Example 1. Bounding the triplet–singlet gap: SiC at 2.50 Å, in cc-pVDZ

SiC, with its nuclei 2.50 Å apart along z. We keep 8 electrons in 26 localized ROHF/cc-pVDZ orbitals of the triplet, and freeze 12 core electrons. Filled in Hartree–Fock: 1 = s(Si), 2 = πx(Si–C), 3 = s(C). Half filled: 4 = σ(Si–C), 5 = py(C). Empty: 6 = py(Si), 7 = πx*(Si–C), 8 = σ*(Si–C). Outer (empty, and beyond the valence shells): 9–17 = s, px, py, pz, dxy, dyz, dz², dxz, dx²−y² on Si; 18–26 = s, px, py, pz, dxy, dyz, dz², dxz, dx²−y² on C.

H is the Hamiltonian in these orbitals, defined by its integrals rounded to doubles, and E(triplet) and E(singlet) are its lowest energies at those spins, in this finite basis and not the continuum. Energies are in millihartree, measured from the Hartree–Fock energy, rounded to −326.49645 hartree. Hartree–Fock means the solution that our iterations reach, which need not be the lowest. Bounds are proved, rounding errors included, and other numbers are only computed. The bounds on each energy are rounded outwards, and their sums and differences come from the printed numbers. A solve can stop short of its optimum, usually by under 0.1 millihartree, so two solves of the same program can differ slightly. We want D = E(singlet) − E(triplet).

On the diagonal of the Fock matrix, the highest occupied orbitals are πx(Si–C)↓ at −242, πx(Si–C)↑ at −253 and σ(Si–C)↑ at −441, and the lowest empty ones are py(Si)↑ at 22, py(Si)↓ at 37 and πx*(Si–C)↑ at 51. For E(singlet), the part of Hartree–Fock below is played by a low determinant that we get from it by removing 2↑ and adding 6↓.

A lower bound L comes from a semidefinite program that writes H − L as a sum of squares, plus terms that vanish at this electron number and spin. The P, Q and G conditions supply the squares O†O in which O is a sum of terms a_p a_q (P), of terms a†_p a†_q (Q), or of terms a†_p a_q and a constant (G). The T2′ condition supplies (C + u)†(C + u) + (C + v)(C + v)†, whose three-body parts cancel. Here C is a sum of cubic terms a†_p a_q a_r, and u and v are sums of single annihilators. For a singlet we use the doublet part of T2′, in which C has spin ½, and otherwise its terms that change S_z by ½, in the state with S_z = S. The dual program minimizes the energy over one- and two-electron density matrices that give the vanishing terms a zero mean and no allowed square a negative one. No real state need have these relaxed density matrices. A square's mean is a quadratic form in its coefficients, so each condition says that this form's matrix has no negative eigenvalue. To write it, we normal-order the terms with respect to Hartree–Fock, and count distinct products of spin-orbital operators as orthonormal.

Upper bounds come from selected-CI trial states. For each energy we try two or more choices of orbitals and starting point, suggested by a rough solve with T2′ in full, and keep the most promising.

Errors don't cancel when we bound each energy separately: a lower bound on D needs lower bounds on the energies that it adds and upper bounds on those that it subtracts. We first compute a series of bounds on each energy, from cheap to costly. To see which of them matter for D, we then start from the cheapest and bring in the others one at a time. Each step goes where the slack is, as judged from the bounds already in use. We estimate each energy as its trial state's plus the second-order perturbation correction, and a bound's slack as its distance from that estimate. If a lower bound passes the estimate, we measure the slack from that bound instead. Where a second-order correction has too many terms to sum, we estimate it from a random sample of them. Until the sign of D is proved, we aim to prove the sign of its present estimate. A lower bound is raised by allowing T2′ on more index triples pqr, with any u and v. Occupied means filled or half filled in Hartree–Fock, and outer orbitals are the empty ones beyond the valence shells. We give the lowest eigenvalue of that T2′ matrix at the previous lower bound's relaxed density matrices, in thousandths. A negative eigenvalue is a violation, and any above −0.05 is shown as 0.

We start with the smallest trial states, and the lower bounds from P, Q and G alone:
energy | determinants | in | upper bound | correction | estimate | lower bound
E(triplet) | 2,000 | localized orbitals | −194.09 | −37.86 | −231.95 | −307.51
E(singlet) | 3,000 | localized orbitals | −192.00 | −33.49 | −225.49 | −308.65
So D ≥ −308.65 + 194.09 = −114.56 and D ≤ −192.00 + 307.51 = 115.51, and we estimate D ≈ 6.46.

Step 1, aiming to prove D > 0. The slack that we can reduce is 37.86 above E(triplet) and 83.16 below E(singlet).
We take the next lower bound on E(singlet), which allows T2′ on the 2376 triples with at least two indices occupied, where the lowest eigenvalue is −62.4. Then E(singlet) ≥ −281.86, which gains 26.79.
So D ≥ −281.86 + 194.09 = −87.77.

Step 2, aiming to prove D > 0. The slack that we can reduce is 37.86 above E(triplet) and 56.37 below E(singlet).
We take the next lower bound on E(singlet), which allows T2′ on the 9576 triples with at least one index occupied, where the lowest eigenvalue is −30.3. Then E(singlet) ≥ −246.38, which gains 35.48.
So D ≥ −246.38 + 194.09 = −52.29.

Step 3, aiming to prove D > 0. The slack that we can reduce is 37.86 above E(triplet) and 20.89 below E(singlet).
We take the next trial state for E(triplet), of about 40,000 determinants. Then E(triplet) ≤ −228.72, which gains 34.63, and the correction of −5.24 makes the estimate −233.96.
So D ≥ −246.38 + 228.72 = −17.66.

Step 4, aiming to prove D > 0. The slack that we can reduce is 5.24 above E(triplet) and 20.89 below E(singlet).
We take the next lower bound on E(singlet), which allows T2′ on all 17576 triples, where the lowest eigenvalue is −4.1. Then E(singlet) ≥ −240.94, which gains 5.44.
So D ≥ −240.94 + 228.72 = −12.22.

Step 5, aiming to prove D > 0. The slack that we can reduce is 5.24 above E(triplet).
We take the next trial state for E(triplet), of about 400,000 determinants. Then E(triplet) ≤ −233.79, which gains 5.07, and the correction of −0.68 makes the estimate −234.47.
So D ≥ −240.94 + 233.79 = −7.15.

Step 6, aiming to prove D > 0. The slack that we can reduce is 0.68 above E(triplet).
We take the next trial state for E(triplet), of about 2 million determinants. Then E(triplet) ≤ −234.38, which gains 0.59, and the correction of −0.07 makes the estimate −234.45.
So D ≥ −240.94 + 234.38 = −6.56.

We have no more bounds that could help to prove D > 0. We narrow the interval from its other side.

Step 7. The slack that we can reduce is 73.06 below E(triplet) and 33.49 above E(singlet).
We take the next lower bound on E(triplet), which allows T2′ on the 1700 triples with at least two indices occupied, where the lowest eigenvalue is −37.3. Then E(triplet) ≥ −294.16, which gains 13.35.
So D ≤ −192.00 + 294.16 = 102.16.

Step 8. The slack that we can reduce is 59.71 below E(triplet) and 33.49 above E(singlet).
We take the next lower bound on E(triplet), which allows T2′ on the 8315 triples with at least one index occupied, where the lowest eigenvalue is −40.9. Then E(triplet) ≥ −256.72, which gains 37.44.
So D ≤ −192.00 + 256.72 = 64.72.

Step 9. The slack that we can reduce is 22.27 below E(triplet) and 33.49 above E(singlet).
We take the next trial state for E(singlet), of about 30,000 determinants. Then E(singlet) ≤ −219.37, which gains 27.37, and the correction of −7.56 makes the estimate −226.93.
So D ≤ −219.37 + 256.72 = 37.35.

Step 10. The slack that we can reduce is 22.27 below E(triplet) and 7.56 above E(singlet).
We take the next lower bound on E(triplet), which allows T2′ on all 17576 triples, where the lowest eigenvalue is −5.9. Then E(triplet) ≥ −248.65, which gains 8.07.
So D ≤ −219.37 + 248.65 = 29.28.

Step 11. The slack that we can reduce is 7.56 above E(singlet).
We take the next trial state for E(singlet), of about 600,000 determinants. Then E(singlet) ≤ −227.23, which gains 7.86, and the correction of −0.52 makes the estimate −227.75.
So D ≤ −227.23 + 248.65 = 21.42.

Step 12. The slack that we can reduce is 0.52 above E(singlet).
We take the next trial state for E(singlet), of about 2.2 million determinants. Then E(singlet) ≤ −227.68, which gains 0.45, and the correction of −0.10 makes the estimate −227.78.
So D ≤ −227.68 + 248.65 = 20.97.

In the end −6.56 ≤ D ≤ 20.97, which is about −0.18 to 0.57 eV, and its sign stays unproved. The estimated slack that remains is 27.36 in the lower bounds and 0.17 in the upper bounds.

From the best trial state for E(triplet) to that for E(singlet), the occupations that change most are σ(Si–C) by +0.75, πx(Si–C) by −0.68, πx*(Si–C) by −0.25, py(Si) by +0.21, py(C) by −0.20 and σ*(Si–C) by +0.16.

Example 2. Bounding the triplet–singlet gap: SeH⁺ at 1.46 Å, in cc-pVDZ

The definitions and methods carry over from above, with every symbol now referring to this example.

SeH⁺, with its nuclei 1.46 Å apart along z. We keep 6 electrons in 18 localized ROHF/cc-pVDZ orbitals of the triplet, and freeze 28 core electrons. Filled in Hartree–Fock: 1 = s(Se), 2 = σ(Se–H). Half filled: 3 = px(Se), 4 = py(Se). Empty: 5 = σ*(Se–H). Outer (empty, and beyond the valence shells): 6–14 = s, px, py, pz, dxy, dyz, dz², dxz, dx²−y² on Se; 15–18 = s, px, py, pz on H.

Energies are in millihartree, measured from the Hartree–Fock energy, rounded to −2400.05547 hartree. We want D = E(singlet) − E(triplet).

On the diagonal of the Fock matrix, the highest occupied orbitals are px(Se)↑ at −762, py(Se)↑ at −762 and σ(Se–H)↓ at −949, and the lowest empty ones are px(Se)↓ at −281, py(Se)↓ at −281 and σ*(Se–H)↑ at −11. For E(singlet), the part of Hartree–Fock below is played by a low determinant that we get from it by removing 3↑ and adding 3↓.

We start with the smallest trial states, and the lower bounds from P, Q and G alone:
energy | determinants | in | upper bound | correction | estimate | lower bound
E(triplet) | 3,000 | natural orbitals | −103.28 | −0.96 | −104.24 | −117.92
E(singlet) | 997 | natural orbitals | −46.01 | −9.02 | −55.03 | −90.43
So D ≥ −90.43 + 103.28 = 12.85 and D ≤ −46.01 + 117.92 = 71.91, and we estimate D ≈ 49.21.

That already proves that the triplet lies below the singlet. We go on to narrow the interval.

Step 1. The slack that we can reduce is 13.68 below E(triplet), 0.96 above E(triplet), 35.40 below E(singlet) and 9.02 above E(singlet).
We take the next lower bound on E(singlet), which allows T2′ on the 288 triples with q and r occupied, where the lowest eigenvalue is −10.0. Then E(singlet) ≥ −75.14, which gains 15.29.
So D ≥ −75.14 + 103.28 = 28.14.

Step 2. The slack that we can reduce is 13.68 below E(triplet), 0.96 above E(triplet), 20.11 below E(singlet) and 9.02 above E(singlet).
We take the next lower bound on E(singlet), which allows T2′ on the 1100 triples with at most one outer index, where the lowest eigenvalue is −19.6. Then E(singlet) ≥ −64.43, which gains 10.71.
So D ≥ −64.43 + 103.28 = 38.85.

Step 3. The slack that we can reduce is 13.68 below E(triplet), 0.96 above E(triplet), 9.40 below E(singlet) and 9.02 above E(singlet).
We take the next lower bound on E(triplet), which allows T2′ on the 288 triples with q and r occupied, where the lowest eigenvalue is −4.3. Then E(triplet) ≥ −112.73, which gains 5.19.
So D ≤ −46.01 + 112.73 = 66.72.

Step 4. The slack that we can reduce is 8.49 below E(triplet), 0.96 above E(triplet), 9.40 below E(singlet) and 9.02 above E(singlet).
We take the next lower bound on E(singlet), which allows T2′ on all 5832 triples, where the lowest eigenvalue is −6.3. Then E(singlet) ≥ −57.00, which gains 7.43.
So D ≥ −57.00 + 103.28 = 46.28.

Step 5. The slack that we can reduce is 8.49 below E(triplet), 0.96 above E(triplet) and 9.02 above E(singlet).
We take the next trial state for E(singlet), of about 10,000 determinants. Then E(singlet) ≤ −54.16, which gains 8.15, and the correction of −0.40 makes the estimate −54.56.
So D ≤ −54.16 + 112.73 = 58.57.

Step 6. The slack that we can reduce is 8.49 below E(triplet), 0.96 above E(triplet) and 0.40 above E(singlet).
We take the next lower bound on E(triplet), which allows T2′ on the 1100 triples with at most one outer index, where the lowest eigenvalue is −6.8. Then E(triplet) ≥ −108.25, which gains 4.48.
So D ≤ −54.16 + 108.25 = 54.09.

Step 7. The slack that we can reduce is 4.01 below E(triplet), 0.96 above E(triplet) and 0.40 above E(singlet).
We take the next lower bound on E(triplet), which allows T2′ on all 5832 triples, where the lowest eigenvalue is −3.6. Then E(triplet) ≥ −104.58, which gains 3.67.
So D ≤ −54.16 + 104.58 = 50.42.

Step 8. The slack that we can reduce is 0.96 above E(triplet) and 0.40 above E(singlet).
We take the next trial state for E(triplet), of about 15,000 determinants. Then E(triplet) ≤ −104.16, which gains 0.88, and the correction of −0.08 makes the estimate −104.24.
So D ≥ −57.00 + 104.16 = 47.16.

Step 9. The slack that we can reduce is 0.40 above E(singlet).
We take the next trial state for E(singlet), of about 100,000 determinants. Then E(singlet) ≤ −54.54, which gains 0.38, and the correction of 0.00 makes the estimate −54.54.
So D ≤ −54.54 + 104.58 = 50.04.

In the end 47.16 ≤ D ≤ 50.04, which is about 1.28 to 1.36 eV. The estimated slack that remains is 2.80 in the lower bounds and 0.08 in the upper bounds.

Example 3. Bounding the singlet–triplet gap: disilane with its Si1–Si2 bond stretched to 2.60 Å, in 6-31G*

The definitions and methods carry over from above, with every symbol now referring to this example.

Disilane (H₆Si₂, SMILES [SiH3][SiH3], with its heavy atoms numbered from the left), with its Si1–Si2 bond stretched from 2.31 to 2.60 Å. Its nuclei are fixed at these points, in Å:
Si1 0 1.3 0
Si2 0 −1.3 0
H3 0.677 1.861 −1.173
H4 −1.354 1.861 0
H5 0.677 1.861 1.173
H6 −0.677 −1.861 −1.173
H7 −0.677 −1.861 1.173
H8 1.354 −1.861 0
We keep 14 electrons in 38 localized RHF/6-31G* orbitals, and freeze 20 core electrons. Filled in Hartree–Fock: 1 = σ(Si1–Si2), 2 = σ(Si1–H3), 3 = σ(Si1–H4), 4 = σ(Si1–H5), 5 = σ(Si2–H6), 6 = σ(Si2–H7), 7 = σ(Si2–H8). Empty: 8 = σ*(Si1–Si2), 9 = σ*(Si1–H3), 10 = σ*(Si1–H4), 11 = σ*(Si1–H5), 12 = σ*(Si2–H6), 13 = σ*(Si2–H7), 14 = σ*(Si2–H8). Outer (empty, and beyond the valence shells): 15–23 = s, px, py, pz, dxy, dyz, dz², dxz, dx²−y² on Si1; 24–32 = s, px, py, pz, dxy, dyz, dz², dxz, dx²−y² on Si2; 33 = s on H3; 34 = s on H4; 35 = s on H5; 36 = s on H6; 37 = s on H7; 38 = s on H8.

H is the Hamiltonian in these orbitals, defined by its integrals rounded to doubles, and E(singlet) and E(triplet) are its lowest energies at those spins, in this finite basis and not the continuum. Energies are in millihartree, measured from the Hartree–Fock energy, rounded to −581.29018 hartree. We want D = E(triplet) − E(singlet).

On the diagonal of the Fock matrix, the highest occupied orbitals are σ(Si1–Si2) at −471, σ(Si1–H3) at −550 and σ(Si1–H4) at −550, and the lowest empty ones are σ*(Si1–Si2) at 181, outer px(Si1) at 367 and outer pz(Si1) at 367. For E(triplet), the part of Hartree–Fock below is played by a low determinant that we get from it by removing 1↓ and adding 8↑.

We start with the smallest trial states, and the lower bounds from P, Q and G alone:
energy | determinants | in | upper bound | correction | estimate | lower bound
E(singlet) | 3,000 | localized orbitals | −165.89 | −29.02 | −194.91 | −264.66
E(triplet) | 3,000 | localized orbitals | 73.67 | −54.30 | 19.37 | −62.92
So D ≥ −62.92 + 165.89 = 102.97 and D ≤ 73.67 + 264.66 = 338.33, and we estimate D ≈ 214.28.

That already proves that the singlet lies below the triplet. We go on to narrow the interval.

Step 1. The slack that we can reduce is 69.75 below E(singlet), 29.02 above E(singlet), 82.29 below E(triplet) and 54.30 above E(triplet).
We take the next lower bound on E(triplet), which allows T2′ on the 2432 triples with q and r occupied, where the lowest eigenvalue is −16.9. Then E(triplet) ≥ −45.73, which gains 17.19.
So D ≥ −45.73 + 165.89 = 120.16.

Step 2. The slack that we can reduce is 69.75 below E(singlet), 29.02 above E(singlet), 65.10 below E(triplet) and 54.30 above E(triplet).
We take the next lower bound on E(singlet), which allows T2′ on the 1862 triples with q and r occupied, where the lowest eigenvalue is −17.4. Then E(singlet) ≥ −243.57, which gains 21.09.
So D ≤ 73.67 + 243.57 = 317.24.

Step 3. The slack that we can reduce is 48.66 below E(singlet), 29.02 above E(singlet), 65.10 below E(triplet) and 54.30 above E(triplet).
We take the next lower bound on E(triplet), which allows T2′ on the 27872 triples with at least one index occupied, where the lowest eigenvalue is −37.6. Then E(triplet) ≥ −0.96, which gains 44.77.
So D ≥ −0.96 + 165.89 = 164.93.

Step 4. The slack that we can reduce is 48.66 below E(singlet), 29.02 above E(singlet), 20.33 below E(triplet) and 54.30 above E(triplet).
We take the next trial state for E(triplet), of about 60,000 determinants. Then E(triplet) ≤ 27.21, which gains 46.46, and the correction of −13.57 makes the estimate 13.64.
So D ≤ 27.21 + 243.57 = 270.78.

Step 5. The slack that we can reduce is 48.66 below E(singlet), 29.02 above E(singlet), 14.60 below E(triplet) and 13.57 above E(triplet).
We take the next lower bound on E(singlet), which allows T2′ on the 25081 triples with at least one index occupied, where the lowest eigenvalue is −17.6. Then E(singlet) ≥ −211.86, which gains 31.71.
So D ≤ 27.21 + 211.86 = 239.07.

Step 6. The slack that we can reduce is 16.95 below E(singlet), 29.02 above E(singlet), 14.60 below E(triplet) and 13.57 above E(triplet).
We take the next trial state for E(singlet), of about 15,000 determinants. Then E(singlet) ≤ −186.16, which gains 20.27, and the correction of −16.31 makes the estimate −202.47.
So D ≥ −0.96 + 186.16 = 185.20.

Step 7. The slack that we can reduce is 9.39 below E(singlet), 16.31 above E(singlet), 14.60 below E(triplet) and 13.57 above E(triplet).
We take the next trial state for E(singlet), of about 75,000 determinants. Then E(singlet) ≤ −196.24, which gains 10.08, and the correction of −9.53 makes the estimate −205.77.
So D ≥ −0.96 + 196.24 = 195.28.

Step 8. The slack that we can reduce is 6.09 below E(singlet), 9.53 above E(singlet), 14.60 below E(triplet) and 13.57 above E(triplet).
We take the next lower bound on E(triplet), which allows T2′ on all 54872 triples, where the lowest eigenvalue is −1.0. Then E(triplet) ≥ 1.93, which gains 2.89.
So D ≥ 1.93 + 196.24 = 198.17.

Step 9. The slack that we can reduce is 6.09 below E(singlet), 9.53 above E(singlet) and 13.57 above E(triplet).
We take the next trial state for E(triplet), of about 600,000 determinants. Then E(triplet) ≤ 14.39, which gains 12.82, and the correction of −9.66 makes the estimate 4.73.
So D ≤ 14.39 + 211.86 = 226.25.

Step 10. The slack that we can reduce is 6.09 below E(singlet), 9.53 above E(singlet) and 9.66 above E(triplet).
We take the next trial state for E(triplet), of about 1.3 million determinants. Then E(triplet) ≤ 11.85, which gains 2.54, and the correction of −5.87 makes the estimate 5.98.
So D ≤ 11.85 + 211.86 = 223.71.

Step 11. The slack that we can reduce is 6.09 below E(singlet) and 9.53 above E(singlet).
We take the next trial state for E(singlet), of about 750,000 determinants. Then E(singlet) ≤ −201.87, which gains 5.63, and the correction of −4.53 makes the estimate −206.40.
So D ≥ 1.93 + 201.87 = 203.80.

Step 12. The slack that we can reduce is 5.46 below E(singlet) and 4.53 above E(singlet).
We take the next lower bound on E(singlet), which allows T2′ on all 54872 triples, where the lowest eigenvalue is −1.1. Then E(singlet) ≥ −209.17, which gains 2.69.
So D ≤ 11.85 + 209.17 = 221.02.

Step 13. The slack that we can reduce is 4.53 above E(singlet).
We take the next trial state for E(singlet), of about 1.5 million determinants. Then E(singlet) ≤ −203.14, which gains 1.27, and the correction of −3.92 makes the estimate −207.06.
So D ≥ 1.93 + 203.14 = 205.07.

In the end 205.07 ≤ D ≤ 221.02, which is about 5.58 to 6.01 eV. The estimated slack that remains is 6.16 in the lower bounds and 9.79 in the upper bounds.

From the best trial state for E(singlet) to that for E(triplet), the occupations that change most are σ*(Si1–Si2) by +0.91 and σ(Si1–Si2) by −0.79.

Example 4. Bounding the singlet–triplet gap: hydrazine with its H3–N1–N2–H5 dihedral at 180°, in 6-31G*

The definitions and methods carry over from above, with every symbol now referring to this example.

Hydrazine (H₄N₂, SMILES NN, with its heavy atoms numbered from the left), turned about its N1–N2 bond so that the dihedral H3–N1–N2–H5 is 180° (from 81°). Its nuclei are fixed at these points, in Å:
N1 0.008 −0.713 0.003
N2 −0.008 0.713 0.003
H3 0.485 −1.107 0.815
H4 0.498 −1.017 −0.834
H5 −0.498 1.017 −0.834
H6 −0.485 1.107 0.815
We keep 14 electrons in 34 localized RHF/6-31G* orbitals, and freeze 4 core electrons. Filled in Hartree–Fock: 1 = sp(N1), 2 = σ(N1–N2), 3 = σ(N1–H3), 4 = σ(N1–H4), 5 = sp(N2), 6 = σ(N2–H5), 7 = σ(N2–H6). Empty: 8 = σ*(N1–N2), 9 = σ*(N1–H3), 10 = σ*(N1–H4), 11 = σ*(N2–H5), 12 = σ*(N2–H6). Outer (empty, and beyond the valence shells): 13–21 = s, px, py, pz, dxy, dyz, dz², dxz, dx²−y² on N1; 22–30 = s, px, py, pz, dxy, dyz, dz², dxz, dx²−y² on N2; 31 = s on H3; 32 = s on H4; 33 = s on H5; 34 = s on H6.

H is the Hamiltonian in these orbitals, defined by its integrals rounded to doubles, and E(singlet) and E(triplet) are its lowest energies at those spins, in this finite basis and not the continuum. Energies are in millihartree, measured from the Hartree–Fock energy, rounded to −111.15598 hartree. We want D = E(triplet) − E(singlet).

On the diagonal of the Fock matrix, the highest occupied orbitals are sp(N1) at −469, sp(N2) at −469 and σ(N1–H4) at −801, and the lowest empty ones are σ*(N1–N2) at 571, σ*(N1–H3) at 608 and σ*(N2–H6) at 608. For E(triplet), the part of Hartree–Fock below is played by a low determinant that we get from it by removing 1↓ and adding 8↑.

We start with the smallest trial states, and the lower bounds from P, Q and G alone:
energy | determinants | in | upper bound | correction | estimate | lower bound
E(singlet) | 3,000 | localized orbitals | −294.82 | −56.89 | −351.71 | −458.77
E(triplet) | 3,000 | natural orbitals | −21.89 | −117.42 | −139.31 | −271.59
So D ≥ −271.59 + 294.82 = 23.23 and D ≤ −21.89 + 458.77 = 436.88, and we estimate D ≈ 212.40.

That already proves that the singlet lies below the triplet. We go on to narrow the interval.

Step 1. The slack that we can reduce is 107.06 below E(singlet), 56.89 above E(singlet), 132.28 below E(triplet) and 117.42 above E(triplet).
We take the next lower bound on E(triplet), which allows T2′ on the 2176 triples with q and r occupied, where the lowest eigenvalue is −23.2. Then E(triplet) ≥ −240.34, which gains 31.25.
So D ≥ −240.34 + 294.82 = 54.48.

Step 2. The slack that we can reduce is 107.06 below E(singlet), 56.89 above E(singlet), 101.03 below E(triplet) and 117.42 above E(triplet).
We take the next trial state for E(triplet), of about 60,000 determinants. Then E(triplet) ≤ −113.60, which gains 91.71, and the correction of −30.74 makes the estimate −144.34.
So D ≤ −113.60 + 458.77 = 345.17.

Step 3. The slack that we can reduce is 107.06 below E(singlet), 56.89 above E(singlet), 96.00 below E(triplet) and 30.74 above E(triplet).
We take the next lower bound on E(singlet), which allows T2′ on the 1666 triples with q and r occupied, where the lowest eigenvalue is −14.2. Then E(singlet) ≥ −421.37, which gains 37.40.
So D ≤ −113.60 + 421.37 = 307.77.

Step 4. The slack that we can reduce is 69.66 below E(singlet), 56.89 above E(singlet), 96.00 below E(triplet) and 30.74 above E(triplet).
We take the next lower bound on E(triplet), which allows T2′ on the 11232 triples with at most one outer index, where the lowest eigenvalue is −25.6. Then E(triplet) ≥ −174.58, which gains 65.76.
So D ≥ −174.58 + 294.82 = 120.24.

Step 5. The slack that we can reduce is 69.66 below E(singlet), 56.89 above E(singlet), 30.24 below E(triplet) and 30.74 above E(triplet).
We take the next lower bound on E(singlet), which allows T2′ on the 11232 triples with at most one outer index, where the lowest eigenvalue is −18.8. Then E(singlet) ≥ −378.81, which gains 42.56.
So D ≤ −113.60 + 378.81 = 265.21.

Step 6. The slack that we can reduce is 27.10 below E(singlet), 56.89 above E(singlet), 30.24 below E(triplet) and 30.74 above E(triplet).
We take the next trial state for E(singlet), of about 60,000 determinants. Then E(singlet) ≤ −338.66, which gains 43.84, and the correction of −19.08 makes the estimate −357.74.
So D ≥ −174.58 + 338.66 = 164.08.

Step 7. The slack that we can reduce is 21.07 below E(singlet), 19.08 above E(singlet), 30.24 below E(triplet) and 30.74 above E(triplet).
We take the next trial state for E(triplet), of about 600,000 determinants. Then E(triplet) ≤ −129.07, which gains 15.47, and the correction of −19.87 makes the estimate −148.94.
So D ≤ −129.07 + 378.81 = 249.74.

Step 8. The slack that we can reduce is 21.07 below E(singlet), 19.08 above E(singlet), 25.64 below E(triplet) and 19.87 above E(triplet).
We take the next lower bound on E(triplet), which allows T2′ on all 39304 triples, where the lowest eigenvalue is −7.7. Then E(triplet) ≥ −150.73, which gains 23.85.
So D ≥ −150.73 + 338.66 = 187.93.

Step 9. The slack that we can reduce is 21.07 below E(singlet), 19.08 above E(singlet) and 19.87 above E(triplet).
We take the next lower bound on E(singlet), which allows T2′ on all 39304 triples, where the lowest eigenvalue is −4.4. Then E(singlet) ≥ −359.99, which gains 18.82.
So D ≤ −129.07 + 359.99 = 230.92.

Step 10. The slack that we can reduce is 19.08 above E(singlet) and 19.87 above E(triplet).
We take the next trial state for E(triplet), of about 2.1 million determinants. Then E(triplet) ≤ −135.84, which gains 6.77, and the correction of −10.91 makes the estimate −146.75.
So D ≤ −135.84 + 359.99 = 224.15.

Step 11. The slack that we can reduce is 19.08 above E(singlet).
We take the next trial state for E(singlet), of about 1.2 million determinants. Then E(singlet) ≤ −350.94, which gains 12.28, and the correction of −6.68 makes the estimate −357.62.
So D ≥ −150.73 + 350.94 = 200.21.

Step 12. The slack that we can reduce is 6.68 above E(singlet).
We take the next trial state for E(singlet), of about 1.9 million determinants. Then E(singlet) ≤ −352.17, which gains 1.23, and the correction of −6.68 makes the estimate −358.85.
So D ≥ −150.73 + 352.17 = 201.44.

In the end 201.44 ≤ D ≤ 224.15, which is about 5.48 to 6.10 eV. The estimated slack that remains is 5.12 in the lower bounds and 17.59 in the upper bounds.

From the best trial state for E(singlet) to that for E(triplet), the occupations that change most are sp(N1) by −0.46, sp(N2) by −0.45, σ*(N1–H4) by +0.21, σ*(N2–H5) by +0.19, σ*(N1–H3) by +0.18 and σ*(N2–H6) by +0.17.